Three to six bosons of nucleon mass with an exponential force: energy bounds

N bosons of nucleon mass move in the three-dimensional continuum at zero total momentum, with H = Σpᵢ²/2m + Σv(rᵢⱼ) and
v(r) = −118 exp(−1.4r).
Energies are in MeV and lengths in fm, with ħ²/m = 41.47. N = 3 and 4 model the triton and ⁴He, whose spin and isospin allow a symmetric function of space; N = 5 and 6 are not nuclei. Bound the ground-state energy E for N = 3 to 6, and decide which clusters are stable.

Bounds and ranges are rounded outwards (lower ends down, upper ends up), with pair levels rounded down, and ⟨h⟩ and its terms up. Percentages come from the printed numbers, and those after ≤ are rounded up.

Pair bounds. E is at least the number of pairs times the lowest level of h = −a∇² + v. Dropping each pair's overall motion gives a = 41.47/(N − 1); the Hall–Post identity Σ(pᵢ − pⱼ)² = NΣpᵢ² − (Σpᵢ)² drops nothing and gives a = 82.94/N. From above, exp(−Σrᵢⱼ²/2Ns) gives each pair ⟨h⟩ = 3a/4s + ⟨v⟩. Percentages are gaps to the best upper bound, relative to its size.

N = 3. With a = 20.735, E ≥ 3 × (−4.84) = −14.52 (274%); with a ≈ 27.65, E ≥ 3 × (−1.83) = −5.49 (42%, 0.02 s). No s was found that makes ⟨h⟩ negative.

N = 4. With a ≈ 13.82, E ≥ 6 × (−10.70) = −64.20 (163%); with a = 20.735, E ≥ 6 × (−4.84) = −29.04 (19%, 0.01 s). At s = 1.2, E ≤ 6 × (12.96 − 16.02) = −18.36; a function of Σrᵢⱼ² reaches −22.46.

N = 5. With a ≈ 10.37, E ≥ 10 × (−15.60) = −156.00 (121%); with a = 16.588, E ≥ 10 × (−7.88) = −78.80 (12%, 0.01 s). At s = 0.805, E ≤ 10 × (15.46 − 21.71) = −62.50; a function of Σrᵢⱼ² reaches −67.32.

N = 6. With a = 8.294, E ≥ 15 × (−19.68) = −295.20 (100%); with a ≈ 13.82, E ≥ 15 × (−10.70) = −160.50 (8.6%, 0.01 s). At s = 0.613, E ≤ 15 × (16.92 − 26.12) = −138.00; a function of Σrᵢⱼ² reaches −143.55.

Upper bounds from sums of K Gaussians exp(−Σcᵢⱼrᵢⱼ²), symmetrized as needed:
system | K | E ≤ | gap to the best lower bound | time
N = 3 | 4 | −3.835 | 43% | 0.1 s
N = 3 | 12 | −3.879 | 42% | 0.5 s
N = 3 | 32 | −3.879 | 42% | 2.8 s
N = 4 | 1 | −18.40 | 44% | <0.01 s
N = 4 | 4 | −24.40 | 19% | 0.3 s
N = 4 | 10 | −24.43 | 19% | 1.2 s
N = 4 | 24 | −24.43 | 19% | 8.8 s
N = 5 | 1 | −62.58 | 23% | 0.03 s
N = 5 | 2 | −70.25 | 12% | 0.5 s
N = 5 | 6 | −70.42 | 12% | 4.4 s
N = 5 | 14 | −70.43 | 12% | 32 s
N = 6 | 1 | −138.2 | 15% | 0.3 s
N = 6 | 2 | −147.7 | 8.7% | 7.7 s
N = 6 | 4 | −147.8 | 8.6% | 33 s
N = 6 | 7 | −147.8 | 8.6% | 82 s
Bases with ⟨H⟩ ≥ 0 are left out. Temple's inequality is not used, as it needs ⟨H²⟩, which for this potential and these states was not available in closed form.

Uncertified moments, in h's lowest level / in the last trial state:
N | ⟨T⟩ | rms r | R: probability of r < R
3 | 25.02 / 24.64 | 3.619 / 3.340 | 0.98: 0.100 / 0.086; 2.5: 0.509 / 0.507; 7: 0.950 / 0.971
4 | 74.29 / 75.91 | 2.268 / 2.071 | 0.72: 0.099 / 0.085; 1.7: 0.506 / 0.508; 4.2: 0.950 / 0.978
5 | 147.1 / 151.1 | 1.777 / 1.642 | 0.6: 0.098 / 0.083; 1.4: 0.515 / 0.515; 3.2: 0.949 / 0.977
6 | 242.6 / 249.3 | 1.511 / 1.411 | 0.53: 0.098 / 0.083; 1.2: 0.506 / 0.502; 2.7: 0.950 / 0.977
Dividing ⟨h⟩'s excess by h's even-parity gap bounds the chance that a pair is outside that level: (−1.293 + 1.83)/1.83 ≤ 30% for N = 3, (−4.071 + 4.84)/4.84 ≤ 16% for N = 4, (−7.043 + 7.88)/7.88 ≤ 11% for N = 5 and (−9.853 + 10.70)/10.70 ≤ 8.0% for N = 6.

Results. Two particles have energy in [−0.00020901, −0.00020900] MeV. For N = 3, −5.49 ≤ E ≤ −3.879: it is 3.8 to 5.5 MeV below its lowest break-up threshold. For N = 4, −29.04 ≤ E ≤ −24.43: it is 18.9 to 25.2 MeV below its lowest break-up threshold. For N = 5, −78.80 ≤ E ≤ −70.43: it is 41 to 55 MeV below its lowest break-up threshold. For N = 6, −160.50 ≤ E ≤ −147.8: it is 69 to 91 MeV below its lowest break-up threshold.